A moment bootstrap for the extended Hubbard model on the honeycomb lattice at n = 5/6

Spin-½ electrons move on an infinite two-dimensional lattice with sites A and B in each cell. Each cell's bonds, with the far end's cell offset in brackets, are A–B, B–A(1,0), B–A(0,1). Each site has three bonds.

  H = Σ_bonds [−t T_ij + V n_i n_j] + Σ_sites U d_i,

with T_ij = Σ_σ (c†_iσ c_jσ + h.c.), n_i = n_i↑ + n_i↓ and d_i = n_i↑ n_i↓. Here t = 1, V = 1 and U = 10. There are n = 5/6 electrons per site, or 5/3 per cell, and e is the ground-state energy per site. Which families of operators raise the lower bound on e most?

Bounds on e are rounded outwards (lower ones down, upper ones up). Gaps and percentages come from the rounded bounds.

For any operators O_a, the matrix ⟨O_a† O_b⟩ is positive semidefinite. The expectation values (moments) of a ground state averaged over the symmetries of H obey this. So the least energy of all symmetric moments that do, and that have the given density, is a lower bound, which a sum of squares certifies. Sites are named by position, so B10 is site B of cell (1,0). The equation of motion
  [c↑(A11), H] = −[c↑(B01) + c↑(B10) + c↑(B11)] + 10 n↓(A11) c↑(A11) + [n(B01) + n(B10) + n(B11)] c↑(A11)
suggests which O to try.

Positive density matrices on single bonds, kept throughout, give e ≥ −0.6488. At that optimum the amplitudes g = ⟨c†_i↑ c_j↑⟩ around a site have Σg² = 3 × 0.3713² ≈ 0.414, above Pauli's limit ⟨n↑⟩(1 − ⟨n↑⟩) = 0.417 × 0.583 ≈ 0.243. Operators are taken from windows: those of radius 0 to 4, counted in bonds, around the site A00 hold 1, 4, 10, 19 and 31 sites. Taking as O every c_i and c†_i in the largest window gives −0.3423. That optimum has Σg² = 3 × 0.2496² ≈ 0.187. The site is empty, spin up, spin down or doubly occupied with probabilities 0.189, 0.3945, 0.3945 and 0.022, for which Cauchy–Schwarz allows 0.3945(√0.189 + √0.022)² ≈ 0.134, so no state has these moments. Adding b_iσ = (2n_i,−σ − 1)c_iσ gives 0.0403. With windows of radius 0, 1, 2, 3 and 4 this bound is −0.6488, −0.0332, 0.0137, 0.0359 and 0.0403.

Upper bounds come from trial states. Uncorrelated sites, filled at random so as to minimize just the on-site terms, have energy 25/24. A Hartree–Fock state in a tripled cell (local spins up to 0.46, a net spin of 0.08 per site, densities that differ by up to 0.47 on equivalent sites) gives e ≤ 0.4880. Separate strips holding 11/12 of the bonds, in matrix-product states of bond dimension 120, give e ≤ 0.3857. A gap is the distance from a lower bound to 0.3857, relative to the energy 25/24 − 0.3857 ≈ 0.6560 gained over the uncorrelated sites.

Each round now tries every remaining family and keeps the best. One-site operators fill the window of radius 3, and the others that of radius 2, which has 9 bonds. Here a pair i, j is a bond; a triple i, j, k is any three connected sites; l is two bonds from i; ñ_i = n_i − 1; S is the spin. Adjoints and all spin components are included. The 4-site ρ is the density matrix of the sites A00 B00 A01 A10. A ground state also has ⟨[H, O]⟩ = 0, which is tried for number-conserving O of low degree whose equation needs no new moments. Trials above a size limit were skipped. Each entry is the rise of the rounded lower bound, in percent of the distance 0.3454 from 0.0403 to the upper bound, and 0 stands for anything under 0.05.
family | new moments at first | round 1 | round 2 | round 3 | round 4 | round 5 | round 6
{n_i, n_i², S_i, c†_i c_j} | 95 | 0 | 1.0 | 0 | 0 | 0 | 0
{c_i c_i, c_i c_j} | 32 | 0 | 0.5 | 0 | 0 | 0 | 0
ñ_i c_j | 75 | 8.7 | 4.1 | 2.2 | 1.8 | 2.1 | kept
S_i c_j | 90 | 15.5 | 13.9 | kept | kept | kept | kept
c†_i c_j c_j | 75 | 0.1 | 3.3 | 0.5 | 0.1 | 0.3 | 0.5
S_i S_j | 17 | 0 | 0 | 0 | 0 | 0 | 0
{c†_i b_j, b†_i b_j} | 135 | 0 | 1.1 | 0 | 0 | 0 | 0
S_i b_j | 90 | 1.9 | 6.3 | 6.3 | kept | kept | kept
ñ_i b_j | 75 | 6.2 | 4.2 | 1.1 | 1.4 | 1.3 | 1.1
c†_i c_j c_k | 537 | 2.0 | 5.0 | 3.4 | 1.7 | not tried | not tried
S_i c_l | 186 | 5.8 | 7.9 | 4.1 | 2.8 | kept | kept
4-site ρ | 195 | 18.2 | kept | kept | kept | kept | kept
⟨[H, O]⟩ = 0 | 0 | no equations | 0.3 | 0 | 0 | 0 | 0
Once 4-site ρ is in, the gain from S_i b_j grows from 1.9% to 6.3%. Once 4-site ρ is in, the gain from c†_i c_j c_j grows from 0.1% to 3.3%.

In the ladder each row adds to those above it. The last columns are some uncertified means at one optimum. Sums and limits use their unrounded values.
added | moments | largest matrix | seconds for this solve alone | lower bound | gap | d_i | T_ij | n_i n_j | S_i·S_j | Σg² | its Cauchy–Schwarz limit
bonds only | 10 | 4 | <0.1 | −0.6488 | 158% | 0.083 | 1.485 | 0.501 | −0.376 | 0.414 | 0.207
c_i | 27 | 31 | <0.1 | −0.3423 | 111% | 0.022 | 0.999 | 0.622 | −0.467 | 0.187 | 0.134
b_i | 65 | 62 | 0.1 | 0.0403 | 53% | 0.037 | 0.813 | 0.592 | −0.286 | 0.124 | 0.158
4-site ρ | 260 | 62 | 0.6 | 0.1033 | 43% | 0.033 | 0.780 | 0.631 | −0.183 | 0.114 | 0.151
S_i c_j | 342 | 80 | 0.8 | 0.1514 | 36% | 0.029 | 0.731 | 0.636 | −0.209 | 0.100 | 0.146
S_i b_j | 468 | 98 | 1 | 0.1731 | 32% | 0.032 | 0.731 | 0.633 | −0.207 | 0.100 | 0.150
S_i c_l | 779 | 128 | 3 | 0.1827 | 31% | 0.032 | 0.723 | 0.633 | −0.204 | 0.098 | 0.150
ñ_i c_j | 928 | 146 | 3 | 0.1899 | 30% | 0.031 | 0.714 | 0.636 | −0.210 | 0.096 | 0.148
ñ_i b_j | 1093 | 164 | 4 | 0.1937 | 29% | 0.031 | 0.714 | 0.637 | −0.213 | 0.096 | 0.148
A spin with three neighbours has Σ_j S_i·S_j ≥ −1.25. In the row 'c_i', a site holds a spin with probability 0.789, which allows −0.986, yet the sum is −1.400. The later rows respect this to 0.01.

From the bound 0.1937 after round 6, leaving out c_i costs 0.0627; b_i costs 0.0387; S_i c_j costs 0.0265; S_i b_j costs 0.0168; S_i c_l costs 0.0109; ñ_i c_j costs 0.0066; 4-site ρ costs 0.0066; ñ_i b_j costs 0.0038.

The gap 0.1920 of the best bound splits among the terms of H by the difference of their uncertified means:
term | coefficient per site | mean in the bound | in the best trial state | part of the gap
d_i | 10 | 0.03086 | 0.02428 | −0.0658
T_ij | −1.5 | 0.71396 | 0.56171 | 0.2284
n_i n_j | 1.5 | 0.63739 | 0.65690 | 0.0293
These approximate parts add up to 0.1919.

Result: 0.1937 ≤ e ≤ 0.3857, a gap of 29%. The best mean-field energy found, 0.4880, is too high by 0.1023 to 0.2943.